Bounds on the magnetization curve of the spin-1/2 Heisenberg antiferromagnet on a modulated body-centred cubic lattice, J = (1/2, 1, 1/3)

Spins 1/2 sit on an infinite body-centred cubic lattice with a periodic pattern of couplings. Its 3D cell has six sites (A1 to A4, B1, B2), and B1(1,1,0) is B1 shifted by (1,1,0) cells. Each cell's 24 bonds form three symmetry classes:
class 1, J₁ = 1/2: A1–B1, A1–B1(1,1,0), A2–B2, A2–B2(1,−1,0), A3–B1, A3–B1(−1,−1,0), A4–B2(−1,0,0), A4–B2(0,−1,0) (making one-dimensional strands)
class 2, J₂ = 1: A1–A2, A1–A2(1,0,0), A1–A2(0,1,0), A1–A2(1,1,0), A3–A4(0,0,1), A3–A4(1,0,1), A3–A4(0,−1,1), A3–A4(1,−1,1) (making sheets)
class 3, J₃ = 1/3: A1–B1(1,0,0), A1–B1(0,1,0), A2–B2(1,0,0), A2–B2(0,−1,0), A3–B1(−1,0,0), A3–B1(0,−1,0), A4–B2, A4–B2(−1,−1,0) (making one-dimensional strands)
H = Σ J Sᵢ·Sⱼ − h Σ Sᶻᵢ counts each bond once, with ħ = 1. Bound the ground-state energy per site e at every h ≥ 0, and the field h* at which all spins become polarized.

Decimal bounds and ranges are rounded outwards (lower ends down, upper ends up). Gaps and the trial energy's size come from the rounded bounds.

Let c₁, c₂, c₃ be the mean of ⟨S·S⟩ over each class, and m that of ⟨Sᶻ⟩, which by site letter is m = (2/3)m(A) + (1/3)m(B). Then e = (2/3)c₁ + (4/3)c₂ + (4/9)c₃ − hm. A piece with total spin T has Tᶻ ≤ T, so any rising line under its levels, plotted against T, is an operator inequality in Tᶻ. Averaged over the piece's symmetry copies, it holds for these means in any state. S₁, S₂, … are a piece's spins as listed, and a sum of spins shares its letter with its quantum number.

The bond A1–B1 has levels −3/4, 1/4 at T = 0, 1, so c₁ ≥ max[−3/4, m(A) + m(B) − 3/4].
The bond A1–A2 likewise gives c₂ ≥ max[−3/4, 2m(A) − 3/4].
The bond A1–B1(1,0,0) likewise gives c₃ ≥ max[−3/4, m(A) + m(B) − 3/4].
(a) On the six-arm star {A1, A2, B1, A2(1,0,0), A2(0,1,0), A2(1,1,0), B1(1,1,0)}, K = S₂+…+S₇ and T = S₁+K give S₁·K = (1/2)T(T+1) − (1/2)K(K+1) − 3/8. Its lowest level for each T is −1, −3/2, −2, 3/2 at T = 1/2, 3/2, 5/2, 7/2, and Tᶻ averages to 5m(A) + 2m(B). So
  2c₁ + 4c₂ ≥ max[−2, (35/2)m(A) + 7m(B) − 43/4].
(b) On the complete bipartite graph of 2 + 4 sites {A1, A3(1,1,0), B1, B1(1,0,0), B1(0,1,0), B1(1,1,0)}, K = S₁+S₂, L = S₃+S₄+S₅+S₆ and T = K+L give K·L = (1/2)T(T+1) − (1/2)L(L+1) − (1/2)K(K+1). Its lowest level for each T is −2, −3, −1, 2 at T = 0, 1, 2, 3, and Tᶻ averages to 2m(A) + 4m(B). So
  4c₁ + 4c₃ ≥ max[−3, 4m(A) + 8m(B) − 5, 6m(A) + 12m(B) − 7].
(c) On the complete bipartite graph of 2 + 3 sites {A1, A1(1,0,0), A2(1,0,0), B1(1,0,0), A2(1,1,0)}, K = S₁+S₂, L = S₃+S₄+S₅ and T = K+L give K·L = (1/2)T(T+1) − (1/2)L(L+1) − (1/2)K(K+1). Its lowest level for each T is −5/2, −1, 3/2 at T = 1/2, 3/2, 5/2, and Tᶻ averages to 4m(A) + m(B). So
  c₁ + 4c₂ + c₃ ≥ max[−5/2, 6m(A) + (3/2)m(B) − 13/4, 10m(A) + (5/2)m(B) − 19/4].
(d) On the eight-arm star {A1, A2, B1, A2(1,0,0), A2(0,1,0), B1(1,0,0), B1(0,1,0), A2(1,1,0), B1(1,1,0)}, K = S₂+…+S₉ and T = S₁+K give S₁·K = (1/2)T(T+1) − (1/2)K(K+1) − 3/8. Its lowest level for each T is −1, −3/2, −2, −5/2, 2 at T = 1/2, 3/2, 5/2, 7/2, 9/2, and Tᶻ averages to 5m(A) + 4m(B). So
  2c₁ + 4c₂ + 2c₃ ≥ max[−5/2, (45/2)m(A) + 18m(B) − 73/4].

Minimizing e under these, with c₁ ≤ 1/4, c₂ ≤ 1/4, c₃ ≤ 1/4, |m(A)| ≤ 1/2 and |m(B)| ≤ 1/2, gives a broken line:
h | optimal c₁, c₂, c₃ | optimal m(A), m(B) | e ≥
0 to 7/3 | −19/56, −37/112, −1/4 | 9/56, 1/4 | −7/9 − (4/21)h
7/3 to 34/11 | −19/100, −81/200, −3/50 | 3/25, 11/25 | −52/75 − (17/75)h
34/11 to 43/12 | −7/52, −45/104, 3/52 | 3/26, 1/2 | −25/39 − (19/78)h
43/12 to 16/3 | −1/28, −9/28, 3/28 | 3/14, 1/2 | −17/42 − (13/42)h
above 16/3 | 1/4, 1/4, 1/4 | 1/2, 1/2 | 11/18 − (1/2)h
As e is concave in h, and its slope is at least −1/2, only the corners need proof, each by a positive combination of the inequalities:
  h = 0: e = (2/9)(c₁ + 2c₂) + (4/9)(c₁ + 2c₂ + c₃) ≥ −2/9 − 5/9 = −7/9
  h = 7/3: e = (2/9)(c₁ + 2c₂) + (2/9)(c₁ + c₃ − m(A) − 2m(B)) + (1/9)(2c₁ + 8c₂ + 2c₃ − 12m(A) − 3m(B)) ≥ −2/9 − 5/18 − 13/18 = −11/9
  h = 34/11: e = (4/33)(c₁ − m(A) − m(B)) + (10/99)(c₁ + 2c₂) + (8/99)(2c₁ + 2c₃ − 3m(A) − 6m(B)) + (14/99)(2c₁ + 8c₂ + 2c₃ − 12m(A) − 3m(B)) ≥ −1/11 − 10/99 − 28/99 − 91/99 = −46/33
  h = 43/12: e = (5/36)(−m(B)) + (2/9)(c₁ − m(A) − m(B)) + (1/18)(2c₁ + 2c₃ − 3m(A) − 6m(B)) + (1/6)(2c₁ + 8c₂ + 2c₃ − 12m(A) − 3m(B)) ≥ −5/72 − 1/6 − 7/36 − 13/12 = −109/72
  h = 16/3: e = (2/9)(−m(B)) + (2/9)(c₁ − m(A) − m(B)) + (4/3)(c₂ − 2m(A)) + (2/9)(2c₁ + 2c₃ − 3m(A) − 6m(B)) ≥ −1/9 − 1/6 − 1 − 7/9 = −37/18

Trial states give upper bounds. In the cone state the spins have azimuth 0° at A1, 180° at A2, 0° at A3, 180° at A4, 180° at B1, 0° at B2 in every cell, and one polar angle θ. So e ≤ −(11/18) sin²θ + (11/18) cos²θ − (1/2)h cos θ, which is least at cos θ = (9/44)h, up to 1.
State 1 has A1, A3 and B2 down and the rest up: c₁ = −1/4, c₂ = −1/4, c₃ = −1/4 and m = 0, so e ≤ −11/18.
State 2 has all spins up: c₁ = 1/4, c₂ = 1/4, c₃ = 1/4 and m = 1/2, so e ≤ 11/18 − (1/2)h.

The pieces are added one at a time below. Gaps are relative to 0.611, the size of the trial energy at h = 0. The last column is what the inequalities allow once e is at most the trial energy, before that is rounded.
h | e ≥ from bonds | with (a) | with (b) | with (c) | with (d) | e ≤ | gap | m over its saturated value
0 | −1.834 | −1.000 | −1.000 | −0.945 | −0.778 | −0.611 (state 1) | 27% | ≤ 0.51
1 | −1.834 | −1.105 | −1.042 | −1.028 | −0.969 | −0.662 (cone) | 50% | ≤ 0.65
2 | −1.834 | −1.245 | −1.223 | −1.170 | −1.159 | −0.815 (cone) | 56% | 0.03 to 0.75
3 | −1.834 | −1.512 | −1.461 | −1.374 | −1.374 | −1.071 (cone) | 50% | 0.19 to 0.85
4 | −1.945 | −1.778 | −1.704 | −1.643 | −1.643 | −1.429 (cone) | 35% | 0.32 to 0.94
5 | −2.112 | −2.045 | −1.967 | −1.953 | −1.953 | −1.888 (state 2) | 11% | 0.52 to 1.00

Above h = 16/3 the lower bound equals the polarized state's energy, so h* ≤ 16/3. The cone is lower than that state up to h = 44/9. Small tilts εu, with u = 2, −2, 2, −2, −1, 1 on A1, A2, A3, A4, B1, B2, do better. As Σ(uᵢ − uⱼ)² is 72, 128 and 72 by class, they change a cell's energy by ε²/2 times hΣSᵢuᵢ² − ΣJSᵢSⱼ(uᵢ − uⱼ)² = 9h − 47, which is negative for h < 47/9. So 5.222 ≤ h* ≤ 5.334.